Order of two Bloch levels at k = (1, 0, 0) in a body-centred tetragonal lattice with space group I4₁

A particle in the infinite continuum has H = −∇² + V, with

V = −1.5 C₁ + 1.5 C₂
C₁ = cos x sin z + cos y cos z
C₂ = cos(2x − y) sin z − cos(x + 2y) cos z

The coordinates are the phases bᵢ·r of the conventional cell's reciprocal basis, so ∇² = ∂x² + ∂y² + 1.5∂z², with energies in units of ħ²b₁²/2m. Reciprocal vectors G = (h, j, l) have integer entries with h + j + l even, and |G|² = h² + j² + 1.5l².

At Bloch vector k = (1, 0, 0), sector A is odd under (x, y, z) → (−y, x + π, z + π/2). Sector B is even under (−y, x + π, z + π/2). Bound their lowest levels, E_A and E_B, and Δ = E_B − E_A.

Bounds are rounded outwards (lower ones down, upper ones up). Percentages, and bounds on Δ for this V, come from the printed numbers.

Term by term V ≥ −(1.5×2 + 1.5×2) = −6, and subdividing the cell proves V ≥ v = −3.48.

Sector A has symmetrized waves of kinetic energy 1, 3.5, 3.5, …, of which 14 are needed.

function | kinetic energy t | mean square
f₁ = sin x + sin y | 1 | 1
f₂ = sin(x + y) sin z + sin(x − y) cos z | 3.5 | 1/2
f₃ = sin(x + y) cos z − sin(x − y) sin z | 3.5 | 1/2
f₄ = sin(2x + y) + sin(x − 2y) | 5 | 1
f₅ = sin 2x sin z + sin 2y cos z | 5.5 | 1/2
f₆ = sin x sin 2z − sin y sin 2z | 7 | 1/2
f₇ = sin x cos 2z − sin y cos 2z | 7 | 1/2
f₈ = sin 3x + sin 3y | 9 | 1
f₉ = sin(2x + 2y) cos z + sin(2x − 2y) sin z | 9.5 | 1/2
f₁₀ = sin(2x + y) cos 2z − sin(x − 2y) cos 2z | 11 | 1/2
f₁₁ = sin(2x − y) sin 2z + sin(x + 2y) sin 2z | 11 | 1/2
f₁₂ = sin(3x − y) sin z − sin(x + 3y) cos z | 11.5 | 1/2
f₁₃ = sin 3x cos 2z − sin 3y cos 2z | 15 | 1/2
f₁₄ = sin(3x − 2y) sin 2z − sin(2x + 3y) sin 2z | 19 | 1/2

C₁f₁ = (1/2) f₂ + (1/2) f₃ + (1/2) f₅
C₂f₁ = (1/2) f₃ + (1/2) f₅ − (1/2) f₉ + (1/2) f₁₂
Vf₁ = −0.75 f₂ − 0.75 f₉ + 0.75 f₁₂
C₁f₂ = (1/4) f₁ + (1/4) f₄ + (1/4) f₆ + (1/4) f₇ − (1/4) f₁₀ + (1/4) f₁₁
C₂f₂ = −(1/4) f₄ − (1/4) f₆ + (1/4) f₈ − (1/4) f₁₀ − (1/4) f₁₃ + (1/4) f₁₄
Vf₂ = −0.375 f₁ − 0.75 f₄ − 0.75 f₆ − 0.375 f₇ + 0.375 f₈ − 0.375 f₁₁ − 0.375 f₁₃ + 0.375 f₁₄

So f₁ has energy θ = 1, and squared couplings (after normalization) w₂ = 0.75²/2 = 0.28125, w₉ = 0.75²/2 = 0.28125 and w₁₂ = 0.75²/2 = 0.28125. Orthogonal to f₁ and f₂, H ≥ t + v ≥ 3.5 − 3.48 = 0.02. So E = 0.01 is a lower bound if the Schur complement of H − E on f₁ and f₂ is nonnegative. Each other function lowers that by at most the product of its couplings over t + v − E, which leaves [[a, b], [b, c]], with
a = 0.99 − 0.28125/6.01 − 0.28125/8.01 ≥ 0.908
c = 1.745 − 0.5625/1.51 − 0.3515625/3.51 − 0.140625/5.51 − 0.0703125/7.51 − 0.0703125/11.51 − 0.0703125/15.51 ≥ 1.226
b = −0.375
As a > 0 and ac ≥ b², E_A ≥ 0.01. From above, f₁ + u f₂ has energy (1 − 0.75 u + 1.75 u²)/(1 + 0.5 u²), and u = 0.29 gives E_A ≤ 0.90.

Sector B starts at t = 1, 3.5, 3.5, …, of which 14 are needed.

function | t | mean square
g₁ = sin x − sin y | 1 | 1
g₂ = sin(x + y) sin z − sin(x − y) cos z | 3.5 | 1/2
g₃ = sin(x + y) cos z + sin(x − y) sin z | 3.5 | 1/2
g₄ = sin(2x − y) + sin(x + 2y) | 5 | 1
g₅ = sin 2x sin z − sin 2y cos z | 5.5 | 1/2
g₆ = sin x sin 2z + sin y sin 2z | 7 | 1/2
g₇ = sin x cos 2z + sin y cos 2z | 7 | 1/2
g₈ = sin(2x + 2y) cos z − sin(2x − 2y) sin z | 9.5 | 1/2
g₉ = sin(2x + y) sin 2z + sin(x − 2y) sin 2z | 11 | 1/2
g₁₀ = sin(2x − y) cos 2z − sin(x + 2y) cos 2z | 11 | 1/2
g₁₁ = sin(3x − y) sin z + sin(x + 3y) cos z | 11.5 | 1/2
g₁₂ = sin(3x − 2y) − sin(2x + 3y) | 13 | 1
g₁₃ = sin 3x sin 2z + sin 3y sin 2z | 15 | 1/2
g₁₄ = sin(3x − 2y) cos 2z + sin(2x + 3y) cos 2z | 19 | 1/2

C₁g₁ = −(1/2) g₂ + (1/2) g₃ + (1/2) g₅
C₂g₁ = −(1/2) g₃ − (1/2) g₅ − (1/2) g₈ + (1/2) g₁₁
Vg₁ = 0.75 g₂ − 1.5 g₃ − 1.5 g₅ − 0.75 g₈ + 0.75 g₁₁
C₁g₃ = (1/4) g₁ + (1/4) g₄ + (1/4) g₆ + (1/4) g₇ + (1/4) g₉ − (1/4) g₁₀
C₂g₃ = −(1/4) g₁ + (1/4) g₇ − (1/4) g₉ + (1/4) g₁₂ + (1/4) g₁₃ − (1/4) g₁₄
Vg₃ = −0.75 g₁ − 0.375 g₄ − 0.375 g₆ − 0.75 g₉ + 0.375 g₁₀ + 0.375 g₁₂ + 0.375 g₁₃ − 0.375 g₁₄

Here θ = 1, and w₂ = 0.75²/2 = 0.28125, w₃ = 1.5²/2 = 1.125, w₅ = 1.5²/2 = 1.125, w₈ = 0.75²/2 = 0.28125 and w₁₁ = 0.75²/2 = 0.28125. Keeping g₁ and g₃, with E = −0.45 below 3.5 − 3.48:
a = 1.45 − 0.28125/0.47 − 1.125/2.47 − 0.28125/6.47 − 0.28125/8.47 ≥ 0.319
c = 1.975 − 0.140625/1.97 − 0.0703125/3.97 − 0.3515625/7.97 − 0.140625/9.97 − 0.0703125/11.97 − 0.0703125/15.97 ≥ 1.817
b = −0.75
As a > 0 and ac ≥ b², E_B ≥ −0.45. From above, g₁ + u g₃ has energy (1 − 1.5 u + 1.75 u²)/(1 + 0.5 u²), and u = 0.52 gives E_B ≤ 0.62.

So far −1.35 ≤ Δ ≤ 0.61, which leaves the order open. Now let P project on a sector's n functions of least kinetic energy, listed above or not. Ritz's upper bound ignores the rest. Schur's lower bound keeps the couplings to them, but lowers V to −3.48 among them. Aronszajn's lowers W = V + 3.48 ≥ 0 to WP(PWP)⁻¹PW, and also bounds the second level, which Temple's inequality needs.

sector | n | Ritz (upper) | Schur | Aronszajn | Temple | (upper − best lower)/splitting | time
A | 1 | 1.00 | −0.23 | −0.16 | no bound | 209% | 7 ms
A | 3 | 0.90 | 0.66 | 0.73 | −0.34 | 31% | 4 ms
A | 7 | 0.88 | 0.76 | 0.77 | 0.45 | 20% | 3 ms
A | 16 | 0.834 | 0.795 | 0.796 | 0.678 | 6.9% | 5 ms
A | 36 | 0.80768 | 0.80726 | 0.80727 | 0.80349 | 0.074% | 9 ms
A | 85 | 0.807335 | 0.807322 | 0.807322 | 0.807131 | 0.0023% | 21 ms
A | 194 | 0.80732335 | 0.80732333 | 0.80732332 | 0.80732299 | 3.6×10⁻⁶% | 81 ms
B | 1 | 1.00 | −0.94 | −0.58 | no bound | 285% | 4 ms
B | 3 | 0.53 | −0.06 | 0.03 | −1.23 | 90% | 5 ms
B | 7 | 0.34 | 0.21 | 0.22 | 0.03 | 22% | 5 ms
B | 16 | 0.281 | 0.242 | 0.244 | 0.166 | 6.7% | 5 ms
B | 36 | 0.25334 | 0.25252 | 0.25254 | 0.24798 | 0.14% | 11 ms
B | 85 | 0.252659 | 0.252643 | 0.252643 | 0.252493 | 0.0029% | 21 ms
B | 194 | 0.25264489 | 0.25264486 | 0.25264486 | 0.25264459 | 5.4×10⁻⁶% | 81 ms

Hence −0.55467849 ≤ Δ ≤ −0.55467844, and B is lower. Among all the levels at this k (uncertified), E_A is band 4 and E_B is band 3.

First-order perturbation theory gives Δ = 0, missing the splitting. Second order gives 1 − 0.28125/2.5 − 0.28125/8.5 − 0.28125/10.5 ≈ 0.8276 for A, which is provably too high, by about 3.7% of |Δ|. For B it gives 1 − 1.40625/2.5 − 1.125/4.5 − 0.28125/8.5 − 0.28125/10.5 ≈ 0.1276, which is provably too low, by about 23% of |Δ|.

With λV in place of V, the two unrounded second-order sums predict Δ ≈ −0.7 λ².

λ | predicted | certified Δ
−1 | −0.700 | [−0.555, −0.554]
0.25 | −0.0438 | [−0.0430, −0.0429]
0.5 | −0.175 | [−0.164, −0.163]
1 | −0.700 | [−0.555, −0.554]
2 | −2.80 | [−1.25, −1.24]
4 | −11.2 | [−1.11, −1.10]